Ising model on the quartz net, with J₁, J₃ and J₄

The infinite quartz net has sites (1,0,0), (0,1,1), (1,1,2), repeated with periods (2,0,0), (0,2,0) and (0,0,3), with metric R² = 2x² + 2xy + 2y² + z². Each site has a spin σ = ±1, and H = Σ J σᵢσⱼ, counting each pair once, with couplings labelled by symmetry class.

class | R² | example | pairs per site
1 | 3 | (1,0,0) to (0,1,1) | 2
3 | 7 | (−1,0,0) to (0,1,1) | 2
4 | 8 | (1,0,0) to (1,2,0), ends share 1 class-1 neighbour | 2

Bound the ground-state energy per site, E₀, for (J₁, J₃, J₄) = (3, −1, 1), (−3, 2, −1) and (3, 1, 3).

With spatial averages C = ⟨σᵢσⱼ⟩, the energy per site is E = 2J₁C₁ + 2J₃C₃ + 2J₄C₄. An inequality that holds in every state of a small cluster can be averaged over all the cluster's symmetry images. That makes it a linear constraint on these moments in any configuration, periodic or not. Below, a, b, c, … are the values on a cluster's sites, in order, and brackets give the classes of their pairs. Each step adds a constraint that the last optimum violates, and minimizes E again. The steps were picked from a wider search, with the final certificate known.

For (3, −1, 1), E = 6C₁ − 2C₃ + 2C₄. Term by term, E ≥ −10 at the moments (C₁, C₃, C₄) = (−1, 1, −1).
On the triangle a (1,0,0), b (−1,2,0), c (0,1,1) [ac, bc in class 1; ab in 4], ⟨(a+b+c)²⟩ = 3 + 4C₁ + 2C₄ ≥ 1, as the sum is odd, so L₁ = 1 + 2C₁ + C₄ ≥ 0. It was −2 at the last optimum; now linear programming gives E ≥ −6 at (−1, 1, 1).
On the triangle a (1,0,0), b (1,2,0), c (0,1,1) [ac in 1; bc in 3; ab in 4], (a−b+c)² ≥ 1 gives L₂ = 1 + C₁ − C₃ − C₄ ≥ 0. It was −2; now E ≥ −14/3 at (−1/3, 1, −1/3).
The certificate is E + 14/3 = (8/3)L₁ + (2/3)L₂ + (4/3)(1 − C₃), in which no term is negative. From above, a search of periodic cells suggests σ = −1 only where x − y ≡ 0 mod 3 (9-site cell). Per cell 12 of 18, 0 of 18 and 12 of 18 pairs are antiparallel, which matches the optimum, so E₀ = −14/3.
Relative to the ordering energy (a uniformly random configuration’s energy minus this one’s), 14/3, the gap went 114%, 29%, 0, and dropping one constraint reopens it to 114% (L₁) or 29% (L₂). For general couplings the multipliers are (2J₁ + 2J₄)/3 on L₁, (2J₁ − 4J₄)/3 on L₂ and (4J₄ − 2J₁ − 6J₃)/3 on (1 − C₃). Varying J₃ alone, the proof holds for J₃ ≤ −1/3. Above −1/3 the structure is beaten by σ = −1 only where z ≡ 0 mod 2 (6-site cell), with moments (−1, −1, 1).

For (−3, 2, −1), E = −6C₁ + 4C₃ − 2C₄. With L₁ and L₂, E ≥ −12 at (1, −1, 1).
On the sites of L₂, (b+c−a)² ≥ 1 gives L₃ = 1 − C₁ + C₃ − C₄ ≥ 0. It was −2; now E ≥ −8 at (1, −1, −1).
On the sites of L₁, (a+b−c)² ≥ 1 gives L₄ = 1 − 2C₁ + C₄ ≥ 0. It was −2; now E ≥ −16/3 at (1/3, −1, −1/3).
The certificate is E + 16/3 = (10/3)L₃ + (4/3)L₄ + (2/3)(1 + C₃). Take σ = −1 only where 2x − 2y + 3z ≡ 0, 1, 2 mod 6 (18-site cell). Per cell 12 of 36, 36 of 36 and 24 of 36 pairs are antiparallel, which matches the optimum, so E₀ = −16/3.
Relative to the ordering energy, 16/3, the gap went 125%, 50%, 0, and dropping one constraint reopens it to 125% (L₃) or 50% (L₄). As C₁ = 1/3 − (1/3)L₃ − (1/3)L₄ + (1/3)(1 + C₃), any configuration within ε of E₀ has 1/3 − (1/4)ε ≤ C₁ ≤ 1/3 + (1/2)ε.

For (3, 1, 3), E = 6C₁ + 2C₃ + 6C₄. With L₁ to L₄, E ≥ −8 at (0, −1, −1).
On the sites of L₂, (a+b+c)² ≥ 1 gives L₅ = 1 + C₁ + C₃ + C₄ ≥ 0. It was −1; now E ≥ −6 at (0, 0, −1).
The certificate is E + 6 = 2L₁ + 2L₅ + 2(1 + C₄). Take σ = −1 only at (1,0,0), (3,0,0), (0,1,1), (0,3,1), (3,1,2), (1,3,2), with periods (0,0,3), (4,0,0), (0,4,0) (12-site cell). Per cell 12 of 24, 12 of 24 and 24 of 24 pairs are antiparallel, which matches the optimum, so E₀ = −6.
Relative to the ordering energy, 6, the gap went 33%, 0, and dropping one constraint reopens it to 67% (L₁) or 33% (L₅). The simpler choice of σ = −1 only where z ≡ 0 mod 2 (6-site cell) has moments (−1, −1, 1), so the certificate's nonzero term is 1 + C₄ = 2, and it lies 2·2 = 4 above the lower bound.

The searches whose results were kept took 0.8 s.